Handy–Bessis bounds for the potential −1/r + r⁶ (three dimensions, ℓ = 1)

A particle in three dimensions has H = ½p² + V(r), with V = −1/r + r⁶ and ħ = m = 1. Its angular momentum is ℓ = 1. Bound the lowest level of this sector, E₀.

Bounds, including derived ones, are rounded outwards (lower ones down, upper ones up). Widths come from the printed numbers.

The reduced radial function u obeys −0.5u″ + Uu = Eu, with U = r⁻² − r⁻¹ + r⁶, and vanishes at the origin like r². The lowest state has no node, so μₜ = ∫rᵗ Gu dr, with G = r², are the moments of a positive measure. For a test function Gh, (H − E)Gh = GR with
  R = −0.5h″ − 2r⁻¹h′ + (r⁶ − r⁻¹ − E)h.
At E = E₀, ∫GRu dr = 0. Taking h = rᵗ gives
  μₜ₊₆ − Eμₜ − μₜ₋₁ − 0.5t(t + 3)μₜ₋₂ = 0
With μ₀ = 1, in terms of E, μ₁, μ₋₁, μ₂ and μ₃,
  μ₆ = E + μ₋₁
  μ₇ = 1 + Eμ₁ + 2μ₋₁
  μ₈ = 5 + μ₁ + Eμ₂
  μ₉ = 9μ₁ + μ₂ + Eμ₃

Their Hankel matrix must be positive, also when weighted by r⁻¹. For instance,
  μ₄μ₆ − μ₅² = Eμ₄ + μ₄μ₋₁ − μ₅² ≥ 0
  μ₅μ₇ − μ₆² = −E² + μ₅ − 2Eμ₋₁ + Eμ₁μ₅ + 2μ₅μ₋₁ − μ₋₁² ≥ 0
Where that fails, some h has R > 0, which the integral above forbids at E₀. At E = 3,
  h = r² − 3.3r + 2.8
  h′ = 2r − 3.3
  h″ = 2
  R = r⁸ − 3.3r⁷ + 2.8r⁶ − 3r² + 8.9r − 10.1 + 3.8r⁻¹
R is positive for r > 0, with minimum 0.037 at r ≈ 0.866. As h > 0 too, the local energy E + R/h exceeds E, and E₀ > 3 (Barta).
At E = 4,
  h = r⁴ − 4.7r³ + 6.4r² − 0.48r − 2.93
  h′ = 4r³ − 14.1r² + 12.8r − 0.48
  h″ = 12r² − 28.2r + 12.8
  R = r¹⁰ − 4.7r⁹ + 6.4r⁸ − 0.48r⁷ − 2.93r⁶ − 4r⁴ + 17.8r³ − 34.9r² + 37.82r − 19.8 + 3.89r⁻¹
R is positive for r > 0, with minimum 0.024 at r ≈ 1.20. Here h changes sign at r ≈ 1.65. Kept only where h < 0, so that hR < 0, the test function is a trial state of energy below E, so E₀ < 4.
The table has the best bounds found as more moments are used, each with an exactly checked h. Diagonalization guides the search for E. The interval's width is relative to the first excitation energy in this sector, E₁ − E₀ ≈ 7.49.

moments up to | matrix size | E₀ | width | seconds
r⁶ | 4 | none | — | 0.02
r⁸ | 5 | ≥ 3.1 | — | 0.03
r¹⁰ | 6 | [3.1, 3.93] | 0.11 | 0.04
r¹² | 7 | [3.714, 3.93] | 0.029 | 0.05
r¹⁴ | 8 | [3.729, 3.773] | 0.0059 | 0.06
r¹⁶ | 9 | [3.7541, 3.765] | 0.0015 | 0.07
r²⁰ | 11 | [3.75813, 3.75868] | 7.3×10⁻⁵ | 0.1
r²⁴ | 13 | [3.758430, 3.758457] | 3.6×10⁻⁶ | 0.2
r²⁸ | 15 | [3.7584493, 3.75845049] | 1.6×10⁻⁷ | 0.3

With moments up to r¹⁰: without the matrix weighted by r⁻¹, only E₀ ≥ 2.2 is found. Any positive factor may multiply both the measure and the test function, which changes the recursion. With moments up to r¹⁰, and factors scaled to the diagonalized state's size:

factor | E₀ | width
exp(−r) | [3.36, 4.4] | 0.14
exp(−3r) | [3.2, 4.8] | 0.21
exp(−7r) | [3.1, 7.1] | 0.53
exp(−0.6r²) | [3.64, 4.15] | 0.068
exp(−1.6r²) | [3.48, 3.83] | 0.047
exp(−4r²) | [−6.8, 6.3] | 1.7

With the factor exp(−1.6r²),
  R = −0.5h″ + (3.2r − 2r⁻¹)h′ + (r⁶ − 5.12r² + 8 − r⁻¹ − E)h
  μₜ₊₆ − 5.12μₜ₊₂ + [1.6(2t + 5) − E]μₜ − μₜ₋₁ − 0.5t(t + 3)μₜ₋₂ = 0
At E = 3.73,
  h = r⁶ − 5r⁵ + 9.5r⁴ − 9.7r³ + 6.28r² − 2.18r + 1.447
  h′ = 6r⁵ − 25r⁴ + 38r³ − 29.1r² + 12.56r − 2.18
  h″ = 30r⁴ − 100r³ + 114r² − 58.2r + 12.56
  R = r¹² − 5r¹¹ + 9.5r¹⁰ − 9.7r⁹ + 1.16r⁸ + 23.42r⁷ − 23.723r⁶ − 52.686r⁵ + 108.0114r⁴ − 32.8774r³ − 63.70104r² + 64.7354r − 23.04131 + 2.913r⁻¹
R is positive for r > 0, with minimum 0.0037 at r ≈ 1.15. Also h > 0, so E₀ > 3.73.
At E = 3.86,
  h = r⁴ − 1.6r³ + 0.15r² + 0.23r − 1.6
  h′ = 4r³ − 4.8r² + 0.3r + 0.23
  h″ = 12r² − 9.6r + 0.3
  R = r¹⁰ − 1.6r⁹ + 0.15r⁸ + 0.23r⁷ − 6.72r⁶ + 8.192r⁵ + 16.172r⁴ − 24.1616r³ − 2.627r² + 15.9382r − 7.604 + 1.14r⁻¹
R is positive for r > 0, with minimum 0.030 at r ≈ 0.828. Here h changes sign at r ≈ 1.74, so E₀ < 3.86.

moments up to | E₀ with this factor | width | seconds
r⁶ | none | — | 0.02
r⁸ | [3.0, 4.9] | 0.25 | 0.04
r¹⁰ | [3.48, 3.83] | 0.047 | 0.04
r¹² | [3.740, 3.83] | 0.012 | 0.05
r¹⁴ | [3.750, 3.767] | 0.0023 | 0.06
r¹⁶ | [3.7558, 3.7593] | 4.7×10⁻⁴ | 0.08
r²⁰ | [3.75835, 3.758488] | 1.8×10⁻⁵ | 0.1
r²⁴ | [3.7584491, 3.7584541] | 6.7×10⁻⁷ | 0.2
r²⁸ | [3.75845024, 3.75845043] | 2.5×10⁻⁸ | 0.3

Let E* be the lowest level for ℓ = 2. With test functions r³ exp(−1.6r²) h,
  R = −0.5h″ + (3.2r − 3r⁻¹)h′ + (r⁶ − 5.12r² + 11.2 − r⁻¹ − E)h
  μₜ₊₆ − 5.12μₜ₊₂ + [1.6(2t + 7) − E]μₜ − μₜ₋₁ − 0.5t(t + 5)μₜ₋₂ = 0
  μ₆ = −11.2 + E + μ₋₁ + 5.12μ₂
  μ₇ = 1 − 14.4μ₁ + Eμ₁ + 3μ₋₁ + 5.12μ₃
  μ₈ = 7 + μ₁ − 17.6μ₂ + Eμ₂ + 5.12μ₄
At E = 6.5,
  h = r⁴ − 5r³ + 8r² − 4.9r + 2.5
  h′ = 4r³ − 15r² + 16r − 4.9
  h″ = 12r² − 30r + 16
  R = r¹⁰ − 5r⁹ + 8r⁸ − 4.9r⁷ − 2.62r⁶ + 25.6r⁵ − 23.46r⁴ − 47.412r³ + 63r² + 13.29r − 39.35 + 12.2r⁻¹
R is positive for r > 0, with minimum 0.020 at r ≈ 1.19. Also h > 0, so E* > 6.5.
At E = 7.1,
  h = r⁴ − 2r² + 0.1r − 3.4
  h′ = 4r³ − 4r + 0.1
  h″ = 12r² − 4
  R = r¹⁰ − 2r⁸ + 0.1r⁷ − 8.52r⁶ + 27.14r⁴ − 1.512r³ − 21.592r² + 2.73r − 0.04 + 3.1r⁻¹
R is positive for r > 0, with minimum 0.037 at r ≈ 0.852. Here h changes sign at r ≈ 1.75, so E* < 7.1.
Moments up to r²⁸ put E* in [6.85930736, 6.85930756], and E* − E₀ in [3.10085693, 3.10085732].